A correlation in the repulsive lattice gas on a three-dimensional net with coordination 4 and 5

The infinite net has sites A, B, C and D in each cell (x,y,z). The bonds are A–B, A–C, A–C(−1,0,0), A–C(0,0,−1), A–D(0,1,−1), B–C(0,−1,0), B–D, B–D(0,0,−1), C–D and their translates, where a bare letter means cell 0. Each site holds n = 0 or 1 particles. The Boltzmann weight has a factor (1/3)^(nᵢnⱼ) for each bond and (2/3)^nᵢ for each site. Bound ⟨nᵢnⱼ⟩ on sites B and D(0,0,−1), averaged over the lattice's symmetries, in any periodic Gibbs state.

Bounds are rounded outwards (lower ones down, upper ones up), and the gaps between them come from the printed numbers.

Averaging over lattice symmetries keeps a state Gibbs. In a Gibbs state any finite set of free sites has Boltzmann probabilities given its boundary (the Dobrushin–Lanford–Ruelle equations), but the boundary's distribution is unknown. So any quantity's average lies between its least and greatest conditional mean, and terms that average to zero by symmetry may be added to it first. The tables give these conditional means, with one boundary state for each distinct row of means, and in each ⟨X⟩ is the wanted average.

Let site 0 = B be free, with the boundary 1 = A, 2 = C(0,−1,0), 3 = D, 4 = D(0,0,−1). Take X = (n₀n₃ + n₀n₄)/2, Y = n₀ and V = (n₃ + n₄)/2. By symmetry ⟨Y⟩ = ⟨V⟩.
boundary | odds 0:1 | X | Y | V | X + (1/127)(Y − V) | X + (8/63)(Y − V)
0000 | 3:2 | 0 | 2/5 | 0 | 0.003 | 16/315
0001 | 9:2 | 1/11 | 2/11 | 1/2 | 0.088 | 0.0505
0011 | 27:2 | 2/29 | 2/29 | 1 | 0.062 | −0.049
0100 | 9:2 | 0 | 2/11 | 0 | 0.001 | 0.023
0101 | 27:2 | 1/29 | 2/29 | 1/2 | 0.031 | −0.020
0111 | 81:2 | 2/83 | 2/83 | 1 | 0.016 | −0.100
1100 | 27:2 | 0 | 2/29 | 0 | 0.001 | 0.009
1101 | 81:2 | 1/83 | 2/83 | 1/2 | 0.008 | −0.048
1111 | 243:2 | 2/245 | 2/245 | 1 | 11/31115 | −0.118
X + (1/127)(Y − V) is least at 1111, so ⟨X⟩ ≥ 11/31115. X + (8/63)(Y − V) is greatest at 0000, so ⟨X⟩ ≤ 16/315.

Let sites 0 = D(0,0,−1) and 1 = B be free, with the boundary 2 = A(0,−1,0), 3 = B(0,0,−1), 4 = C(0,0,−1), 5 = A, 6 = C(0,−1,0), 7 = D. Take X = n₀n₁ and Y = (n₀n₃ + n₁n₇)/2. By symmetry ⟨X⟩ = ⟨Y⟩.
boundary | odds 00:01:10:11 | X | Y | X − (1/8)(X − Y) | X − (2/9)(X − Y)
000000 | 27:18:18:4 | 4/67 | 0 | 0.052 | 28/603
000001 | 81:18:54:4 | 4/157 | 11/157 | 0.031 | 0.035
000010 | 81:18:54:4 | 4/157 | 0 | 0.022 | 0.020
000011 | 243:18:162:4 | 4/427 | 11/427 | 0.011 | 0.013
000110 | 243:18:162:4 | 4/427 | 0 | 0.008 | 0.007
000111 | 729:18:486:4 | 4/1237 | 11/1237 | 0.004 | 0.004
001001 | 243:54:54:4 | 4/355 | 29/355 | 0.020 | 0.027
001010 | 243:54:54:4 | 4/355 | 0 | 0.010 | 0.009
001011 | 729:54:162:4 | 4/949 | 29/949 | 0.008 | 0.010
001110 | 729:54:162:4 | 4/949 | 0 | 0.004 | 0.003
001111 | 2187:54:486:4 | 4/2731 | 29/2731 | 0.003 | 0.003
010001 | 243:54:54:4 | 4/355 | 58/355 | 0.030 | 0.045
010011 | 729:54:162:4 | 4/949 | 112/949 | 0.018 | 0.030
010110 | 729:54:162:4 | 4/949 | 83/949 | 0.015 | 0.023
010111 | 2187:54:486:4 | 4/2731 | 0.100 | 0.014 | 0.023
011011 | 2187:162:162:4 | 4/2515 | 0.066 | 0.010 | 0.016
011110 | 2187:162:162:4 | 4/2515 | 83/2515 | 0.006 | 0.009
011111 | 6561:162:486:4 | 4/7213 | 0.0455 | 0.006 | 0.011
101110 | 2187:162:162:4 | 4/2515 | 0 | 7/5030 | 0.001
101111 | 6561:162:486:4 | 4/7213 | 83/7213 | 0.002 | 0.003
111111 | 19683:486:486:4 | 4/20659 | 0.024 | 0.003 | 0.005
X − (1/8)(X − Y) is least at 101110, so ⟨X⟩ ≥ 7/5030. X − (2/9)(X − Y) is greatest at 000000, so ⟨X⟩ ≤ 28/603.

Using every such identity gives a linear program for the boundary states' probabilities. Each row below adds one set of free sites, which replaces any that it contains. Gaps are relative to |⟨nᵢnⱼ⟩|, which is 0.0258 at the last row's midpoint.
region added | unknowns | ⟨nᵢnⱼ⟩ ≥ | ⟨nᵢnⱼ⟩ ≤ | gap | time
each single site | 27 | 0.002 | 0.043 | 159% | 0.01 s
D(0,0,−1), B | 42 | 0.018 | 0.037 | 74% | 0.02 s
A, B | 104 | 0.020 | 0.033 | 50% | 0.03 s
C(−1,0,0), A | 162 | 0.021 | 0.033 | 47% | 0.04 s
B, D, B(0,0,1) | 222 | 0.0224 | 0.0289 | 25% | 0.05 s
D(0,0,−1), A, B | 398 | 0.0227 | 0.0282 | 21% | 0.2 s
D(0,0,−1), A, B, D | 346 | 0.0227 | 0.0279 | 20% | 0.1 s
D(0,0,−1), C(0,−1,0), A, B, D | 370 | 0.0227 | 0.0277 | 19% | 0.1 s
C(0,0,−1), D(0,0,−1), B(0,1,−1), D(0,1,−1), A, B | 1,490 | 0.0243 | 0.0273 | 12% | 3 s

In row 7, the range is [0.0013, 0.0464] from one region and its own symmetries alone, [0.0197, 0.0306] with identities between single sites and [0.0227, 0.0282] with those between pairs. With the weight (1/3)^(nᵢnⱼ) changed to w^(nᵢnⱼ), row 7 gives [0.0055, 0.0094] at w = 1/8, [0.0106, 0.0155] at w = 1/5, [0.0436, 0.0473] at w = 1/2 and [0.0716, 0.0732] at w = 2/3.